Exactly solvable pieces for the spin-1/2 Heisenberg model on the square-hexagon-dodecagon lattice with centred dodecagons, J = (1, 1, 1, 1)

Spins 1/2 sit on the infinite square-hexagon-dodecagon lattice with centred dodecagons. Its 2D cell has 13 sites (A, B1 to B12), and B9(1,−1) is B9 shifted by (1,−1) cells. Each cell's 30 bonds form four symmetry classes:
class 1, J₁ = 1: B1–B3, B2–B9(1,−1), B4–B5, B6–B8(1,−1), B7–B12(0,−1), B10–B11(0,−1) (making dimers)
class 2, J₂ = 1: B1–B5, B2–B6, B3–B4, B7–B10, B8–B9, B11–B12 (making dimers)
class 3, J₃ = 1: B1–B2, B3–B7(1,0), B4–B8(1,0), B5–B11, B6–B10, B9–B12 (making dimers)
class 4, J₄ = 1: A–B1, A–B2, A–B3(−1,0), A–B4(−1,0), A–B5, A–B6, A–B7, A–B8, A–B9, A–B10, A–B11, A–B12 (spokes, making twelve-arm stars)
H = Σ J Sᵢ·Sⱼ counts each bond once, with ħ = 1. Bound the ground-state energy per site, e.

Decimal bounds are rounded outwards (lower ones down, upper ones up). Gaps and percentages come from the printed numbers.

Let cₖ be the mean of ⟨S·S⟩ over class k. The classes have 6/13, 6/13, 6/13 and 12/13 bonds per site, so e = (6/13)c₁ + (6/13)c₂ + (6/13)c₃ + (12/13)c₄. An operator inequality on a small piece, averaged over its symmetry copies, constrains c₁, c₂, c₃ and c₄ in any state. Minimizing e under such constraints gives a lower bound. A piece's sites are numbered as listed, and a sum of spins shares its letter with its quantum number.

Single bonds allow −3/4 ≤ c₁, c₂, c₃, c₄ ≤ 1/4, so e ≥ −45/26, with the optimum c = (−3/4, −3/4, −3/4, −3/4).

Stars.
(a) On the four-arm star {B1, A, B2, B3, B5}, K = S₂+S₃+S₄+S₅ and T = S₁+K give S₁·K = (1/2)T(T+1) − (1/2)K(K+1) − 3/8, with minimum −3/2 at (K, T) = (2, 3/2) (next −1 at (1, 1/2), then 0 at (0, 1/2)). Its bonds 1–4 (class 1), 1–5 (class 2), 1–3 (class 3) and 1–2 (class 4) give c₁ + c₂ + c₃ + c₄ ≥ −3/2, which the last optimum's −3 violates.
(b) On the twelve-arm star {A, B1, B2, B5, B6, B7, B8, B9, B10, B11, B12, B3(−1,0), B4(−1,0)}, K = S₂+…+S₁₃ and T = S₁+K give S₁·K = (1/2)T(T+1) − (1/2)K(K+1) − 3/8, with minimum −7/2 at (K, T) = (6, 11/2) (next −3 at (5, 9/2), then −5/2 at (4, 7/2)). Its twelve bonds of class 4 give 12c₄ ≥ −7/2, which the last optimum's −9 violates.
By (a) and (b), e = (6/13)(c₁ + c₂ + c₃ + c₄) + (1/26)(12c₄) ≥ −9/13 − 7/52 = −43/52, now at c = (−1/4, −17/24, −1/4, −7/24).

Simplices.
(c) On the triangle {A, B1, B5}, T = S₁+S₂+S₃ gives S₁·S₂ + S₁·S₃ + S₂·S₃ = (1/2)T(T+1) − 9/8, with minimum −3/4 at T = 1/2 (next 3/4 at 3/2). Its bonds 2–3 (class 2) and 1–2, 1–3 (class 4) give c₂ + 2c₄ ≥ −3/4, which the last optimum's −31/24 violates.
The new optimum also rests on a piece of an earlier kind.
(d) On the two-arm star {B1, B2, B3}, K = S₂+S₃ and T = S₁+K give S₁·K = (1/2)T(T+1) − (1/2)K(K+1) − 3/8, with minimum −1 at (K, T) = (1, 1/2) (next 0 at (0, 1/2), then 1/2 at (1, 3/2)). Its bonds 1–3 (class 1) and 1–2 (class 3) give c₁ + c₃ ≥ −1, which the last optimum's −1/2 satisfies.
By (d) and (c), e = (6/13)(c₁ + c₃) + (6/13)(c₂ + 2c₄) ≥ −6/13 − 9/26 = −21/26, now at c = (−3/4, −1/4, −1/4, −1/4).

Complete multipartite pieces gain nothing, as c = (−3/4, −1/4, −1/4, −1/4) still satisfies both inequalities kept for these pieces: c₂ + c₃ + 2c₄ ≥ −2, from equal weights on the square {A, B1, B2, B5} (opposite corners first); and 2c₁ + 2c₂ ≥ −2, from equal weights on the square {B1, B4, B3, B5} (opposite corners first).

Pieces with weighted inner bonds.
(e) On the tailed triangle {B1, B3, A, B2}, K = S₃+S₄, L = S₂+K and T = S₁+L give 2S₁·L + S₃·S₄ = T(T+1) − L(L+1) + (1/2)K(K+1) − 3/2, with minimum −9/4 at (K, L, T) = (0, 1/2, 0) and (1, 3/2, 1) (next −5/4 at (1, 1/2, 0)). Its bonds 1–2 (class 1), 1–4 (class 3) and 1–3, 3–4 (class 4), counted with their weights, give 2c₁ + 2c₃ + 3c₄ ≥ −9/4, which the last optimum's −11/4 violates.
(f) On the bow tie {A, B1, B5, B2, B6}, K = S₂+S₃, L = S₄+S₅, M = K+L and T = S₁+M give 2S₁·M + S₄·S₅ + S₂·S₃ = T(T+1) − M(M+1) + (1/2)L(L+1) + (1/2)K(K+1) − 9/4, with minimum −5/2 at (K, L, M, T) = (0, 1, 1, 1/2) and (1, 1, 2, 3/2) (next −3/2 at (0, 0, 0, 1/2) and (1, 1, 1, 1/2)), up to swapping like groups of sites. Its bonds 2–3, 4–5 (class 2) and 1–2, 1–3, 1–4, 1–5 (class 4), counted with their weights, give 2c₂ + 8c₄ ≥ −5/2, which the last optimum's −5/2 just meets.
(g) On the 5-site piece {B1, B3, A, B2, B5}, K = S₄+S₅, L = S₃+K, M = S₂+L and T = S₁+M give 3S₁·M + S₃·K = (3/2)T(T+1) − (3/2)M(M+1) + (1/2)L(L+1) − (1/2)K(K+1) − 3/2, with minimum −4 at (K, L, M, T) = (1, 1/2, 1, 1/2) and (1, 3/2, 2, 3/2) (next −3 at (0, 1/2, 1, 1/2)). Its bonds 1–2 (class 1), 1–5 (class 2), 1–4 (class 3) and 1–3, 3–4, 3–5 (class 4), counted with their weights, give 3c₁ + 3c₂ + 3c₃ + 5c₄ ≥ −4, which the last optimum's −5 violates.
By (e), (f) and (g), e = (6/299)(2c₁ + 2c₃ + 3c₄) + (6/299)(2c₂ + 8c₄) + (42/299)(3c₁ + 3c₂ + 3c₃ + 5c₄) ≥ −27/598 − 15/299 − 168/299 = −393/598, now at c = (−51/92, −15/92, −15/92, −25/92).

Trial states give upper bounds.
Point the spins in a plane, with A at 0°, B1 at 100°, B2 at 260°, B3 at 260°, B4 at 100°, B5 at 260°, B6 at 100°, B7 at 100°, B8 at 260°, B9 at 100°, B10 at 260°, B11 at 100°, B12 at 260° in every cell. Then c₁ = (1/4)cos 160°, c₂ = (1/4)cos 160°, c₃ = (1/4)cos 160° and c₄ = (1/4)cos 100°, so e ≤ −0.3653.
Put B2, B3, B5, B8, B10 and B12 down and A, B1, B4, B6, B7, B9 and B11 up in every cell. Then 6 of 6, 6 of 6, 6 of 6 and 6 of 12 bonds are antiparallel, so c = (−1/4, −1/4, −1/4, 0) and e ≤ −9/26 < −0.3461.
On each antiparallel bond, with i up and j down, now apply exp(−2iθ SˣᵢSʸⱼ), and write s = sin θ, u = cos θ. These gates commute, and a partner of spin S shortens a site's mean spin by u^(2S). Summing 2S over a site's partners gives m = 6 (A), 3 (B1, B4, B6, B7, B9, B11) and 4 (B2, B3, B5, B8, B10, B12). With g = uᵐ⁻¹, a gated bond's ⟨S·S⟩ is multiplied by gᵢgⱼ + s(gᵢ + gⱼ), and any other's by u^(2S) for each partner that its ends don't share:
  c₁ = −(1/4)u⁵ − (1/4)su² − (1/4)su³
  c₂ = −(1/4)u⁵ − (1/4)su² − (1/4)su³
  c₃ = −(1/4)u⁵ − (1/4)su² − (1/4)su³
  c₄ = (1/8)u⁵ − (1/8)u⁸ − (1/8)su³ − (1/8)su⁵
At s = 0.32, c ≈ (−0.33067, −0.33067, −0.33067, −0.05028) and e ≤ −0.5042.
Or isolate the squares {B1, B4, B3, B5}, {B2, B8(1,−1), B6, B9(1,−1)} and {B7, B11(0,−1), B10, B12(0,−1)}, repeated in every cell, and leave the other spin unpolarized. Rotation-averaged ground states make all other bonds vanish. On {B1, B4, B3, B5}, K = S₁+S₂, L = S₃+S₄ and T = K+L give K·L = (1/2)T(T+1) − (1/2)L(L+1) − (1/2)K(K+1), with minimum −2 at (K, L, T) = (1, 1, 0). So e ≤ (−3 × 2)/13 = −6/13 < −0.4615.

Each row keeps the pieces above it, except in the last column. Gaps run from the exact fractions above to the −0.5042 of the gated state, relative to its magnitude.
pieces added | inequalities kept for these pieces (the strongest for each left side) | e ≥ | gap | e ≥ from these and single bonds
single bonds | 8 | −1.7308 | 243% | −1.7308
stars | 12 | −0.8270 | 64% | −0.8270
simplices | 2 | −0.8077 | 60% | −1.0385
complete multipartite pieces | 2 | −0.8077 | 60% | −1.2693
pieces with weighted inner bonds | 34 | −0.6572 | 30% | −0.6572
The last column also rests on:
  for simplices, e = (6/13)c₁ + (6/13)c₃ + (6/13)(c₂ + 2c₄) ≥ −9/26 − 9/26 − 9/26 = −27/26
  for complete multipartite pieces, e = (6/13)c₁ + (6/13)(c₂ + c₃ + 2c₄) ≥ −9/26 − 12/13 = −33/26
Of the inequalities kept in all rows together, 41 aren't printed above, as no bound in the table needs them.

So −0.6572 ≤ e ≤ −0.5042. The gated state leaves slack 0.7765 in (e), 1.4364 in (f) and 0.7726 in (g). Multiplied by 6/299, 6/299 and 42/299, that is 10%, 19% and 71% of the gap of 0.1530. With e ≤ −0.5042, single bonds and the lettered inequalities force c₂ ≤ 0.179; c₄ ≥ −0.292.

Varying J₃ alone also uses:
  c₁ + c₂ + c₃ ≥ −5/4, from equal weights on the three-arm star {B1, B2, B3, B5}
  c₃ + 2c₄ ≥ −3/4, from equal weights on the triangle {A, B1, B2}
  2c₁ + 2c₂ + 3c₄ ≥ −9/4, from weights 2 (1–2, 1–3, 1–4) and 1 (3–4) on the tailed triangle {B1, B3, A, B5}
  2c₃ + 8c₄ ≥ −5/2, from weights 2 (1–2, 1–3, 1–4, 1–5) and 1 (2–3, 4–5) on the bow tie {A, B1, B2, B5, B11}
The bound is then a broken line:
J₃ | optimal c | e ≥
0 to 1/8 | (−29/48, −1/12, −1/12, −7/24) | −61/104 − (1/26)J₃
1/8 to 13/12 | (−51/92, −15/92, −15/92, −25/92) | −174/299 − (45/598)J₃
13/12 to 7/6 | (−5/12, −1/4, −1/4, −1/4) | −7/13 − (3/26)J₃
7/6 to 2 | (−7/20, −1/4, −13/20, −1/20) | −21/65 − (3/10)J₃